Limits on short-range order in an alloy on the layered tetragonal lattice

The infinite layered tetragonal lattice consists of the integer points (x, y, z), with metric R² = 2x² + 2y² + 3z². A fraction θ of the sites hold solute atoms (n = 1), and the rest host atoms (n = 0). Each symmetry class of pairs has a mean P = ⟨nᵢnⱼ⟩ and a Warren–Cowley parameter α = (P − θ²)/(θ − θ²).

class | R² | example | pairs per site
1 | 2 | (0,0,0) to (1,0,0) | 2
2 | 3 | (0,0,0) to (0,0,1) | 1
3 | 4 | (0,0,0) to (1,1,0) | 2
5 | 7 | (0,0,0) to (1,1,1) | 4

Bound α₅ from both sides, over all arrangements with (θ, α₁, α₂, α₃) = (1/6, 0.8, 0.1, 0.6), (1/2, 0.2, −1, 0.7), (1/4, 0.3, 0.5, 0.2), (1/2, −0.9, −0.05, 0.8) or (1/4, −0.3, 0.3, −0.3).

An inequality that holds in every state of a small cluster can be averaged over all the cluster's symmetry images. That makes it a linear constraint on the moments (θ, P₁, P₂, P₃, P₅) in any configuration, periodic or not. Below, a, b, c, … are the values on a cluster's sites, in order, and brackets give the classes of their pairs. Coexisting domains of periodic structures attain any weighted mean of their moments.

For (1/6, 0.8, 0.1, 0.6), P = (1 + 5α)/36.
Trivially P₁ ≥ 0, so α₁ ≥ −1/5. Let I be the pure host, with moments (0, 0, 0, 0, 0). Let II be solute atoms only at (0,0,0), with periods (0,0,1), (2,0,0), (0,2,0) (4-site cell, space group P4/mmm), with moments (1/4, 0, 1/4, 0, 0). The mixture (1/3) I + (2/3) II attains it.
On the pair a (0,0,0), b (1,0,0) [in class 1], L₁ = ⟨b(1−a)⟩ = θ − P₁ ≥ 0.
P₁ = θ − L₁ ≤ 1/6, so α₁ ≤ 1. Let III be the pure solute, with moments (1, 1, 1, 1, 1). The mixture (5/6) I + (1/6) III attains it.

Now fix α₁ = 0.8, so that P₁ = 5/36.
Trivially P₂ ≥ 0, so α₂ ≥ −1/5. Let IV be solute atoms only where 2y + z ≡ 0 mod 4 (4-site cell, space group Cmmm), with moments (1/4, 1/8, 0, 0, 0). Let V be solute atoms only where z ≡ 0 mod 2 (2-site cell, space group P4/mmm), with moments (1/2, 1/2, 0, 1/2, 0). The mixture (5/9) I + (2/9) IV + (2/9) V attains it.
On (0,0,0), (0,0,1) [in class 2], L₂ = ⟨b(1−a)⟩ = θ − P₂ ≥ 0.
P₂ = θ − L₂ ≤ 1/6, so α₂ ≤ 1. Let VI be solute atoms only where x + y ≡ 0 mod 2 (2-site cell, space group P4/mmm), with moments (1/2, 0, 1/2, 1/2, 1/2). The mixture (29/36) I + (1/18) VI + (5/36) III attains it.

Now fix α₂ = 0.1, so that P₁ = 5/36 and P₂ = 1/24.
On the right triangle a (0,0,0), b (1,0,0), c (0,1,0) [ab, ac in class 1; bc in 3], the integer N = b+c−a has ⟨N⟩ = θ and ⟨N²⟩ = 3θ − 4P₁ + 2P₃, so N(N−1) ≥ 0 gives L₃ = θ − 2P₁ + P₃ ≥ 0.
P₃ = 2P₁ + L₃ − θ ≥ 1/9, so α₃ ≥ 3/5. Let VII be solute atoms only where y + z ≡ 0 mod 2 (2-site cell, space group Cmmm), with moments (1/2, 1/4, 0, 0, 1/2). The mixture (17/24) I + (1/9) VII + (5/36) V + (1/24) III attains it.
On (0,0,0), (1,1,0) [in class 3], L₄ = ⟨a(1−b)⟩ = θ − P₃ ≥ 0.
P₃ = θ − L₄ ≤ 1/6, so α₃ ≤ 1. Let VIII be solute atoms only where x + y + z ≡ 0 mod 2 (2-site cell, space group I4/mmm), with moments (1/2, 0, 0, 1/2, 0). The mixture (17/24) I + (1/18) VIII + (7/36) V + (1/24) III attains it.

Now fix α₃ = 0.6, so that P₁ = 5/36, P₂ = 1/24 and P₃ = 1/9.
Trivially P₅ ≥ 0, so α₅ ≥ −1/5. Let IX be solute atoms only where y ≡ 0 mod 2 (2-site cell, space group Pmmm), with moments (1/2, 1/4, 1/2, 0, 0). The mixture (23/36) I + (1/18) IV + (1/12) IX + (2/9) V attains it.
On (0,0,0), (1,1,0), (0,0,1) [ac in 2; ab in 3; bc in 5], (a−b+c)(a−b+c−1) ≥ 0 gives L₅ = θ + P₂ − P₃ − P₅ ≥ 0.
P₅ = θ + P₂ − P₃ − L₅ ≤ 7/72, so α₅ ≤ 1/2. The mixture (17/24) I + (1/9) VII + (5/36) V + (1/24) III attains it. These bounds on α₅ span 58% of a lone pair's range, −1/5 to 1.

For (1/2, 0.2, −1, 0.7), P = (1 + α)/4, so P₁ = 3/10, P₂ = 0 and P₃ = 17/40.
On the sites of L₅, (a+b+c−1)(a+b+c−2) ≥ 0 gives L₆ = 1 − 3θ + P₂ + P₃ + P₅ ≥ 0.
P₅ = 3θ + L₆ − 1 − P₂ − P₃ ≥ 3/40, so α₅ ≥ −7/10. The mixture (13/40) VIII + (3/20) VII + (21/40) V attains it.
P₅ = θ + P₂ − P₃ − L₅ ≤ 3/40, so α₅ ≤ −7/10. The mixture (13/40) VIII + (3/20) VII + (21/40) V attains it. That forces α₅ = −7/10.

For (1/4, 0.3, 0.5, 0.2), P = (1 + 3α)/16, so P₁ = 19/160, P₂ = 5/32 and P₃ = 1/10.
On the sites of L₅, (b+c−a)(b+c−a−1) ≥ 0 gives L₇ = θ − P₂ − P₃ + P₅ ≥ 0.
P₅ = P₂ + P₃ + L₇ − θ ≥ 1/160, so α₅ ≥ −3/10. The mixture (81/160) I + (9/80) VIII + (3/10) IX + (3/40) V + (1/160) III attains it.
On the sites of L₅, (a+b−c)(a+b−c−1) ≥ 0 gives L₈ = θ − P₂ + P₃ − P₅ ≥ 0.
P₅ = θ − P₂ + P₃ − L₈ ≤ 31/160, so α₅ ≤ 7/10. The mixture (87/160) I + (9/80) VI + (3/16) VII + (9/80) IX + (7/160) III attains it. These bounds on α₅ span 75% of a lone pair's range, −1/3 to 1.

For (1/2, −0.9, −0.05, 0.8), P = (1 + α)/4, so P₁ = 1/40, P₂ = 19/80 and P₃ = 9/20.
P₅ = P₂ + P₃ + L₇ − θ ≥ 3/16, so α₅ ≥ −1/4. The mixture (21/40) VIII + (3/8) VI + (1/10) IX attains it.
P₅ = θ + P₂ − P₃ − L₅ ≤ 23/80, so α₅ ≤ 3/20. The mixture (17/40) VIII + (19/40) VI + (1/10) VII attains it. These bounds on α₅ span 20% of a lone pair's range, −1 to 1.

For (1/4, −0.3, 0.3, −0.3), P = (1 + 3α)/16, so P₁ = 1/160, P₂ = 19/160 and P₃ = 1/160.
Trivially P₅ ≥ 0, so α₅ ≥ −1/3. Let X be solute atoms only at (0,0,−1), (0,0,0), (0,1,1), with periods (2,0,0), (0,2,0), (1,1,3) (12-site cell, space group I-4m2), with moments (1/4, 0, 1/12, 0, 0). The mixture (3/80) I + (3/4) X + (7/40) II + (1/80) VIII + (1/40) IX attains it.
P₅ = θ − P₂ + P₃ − L₈ ≤ 11/80, so α₅ ≤ 2/5. Let XI be solute atoms only at (0,0,0), with periods (1,1,1), (1,−1,1), (−1,1,1) (4-site cell, space group I4/mmm), with moments (1/4, 0, 0, 0, 1/4). The mixture (3/80) I + (19/40) XI + (9/20) II + (1/80) VI + (1/40) VII attains it. These bounds on α₅ span 55% of a lone pair's range, −1/3 to 1.

The searches whose results were kept took 0.02 s, with candidate clusters and inequalities already listed.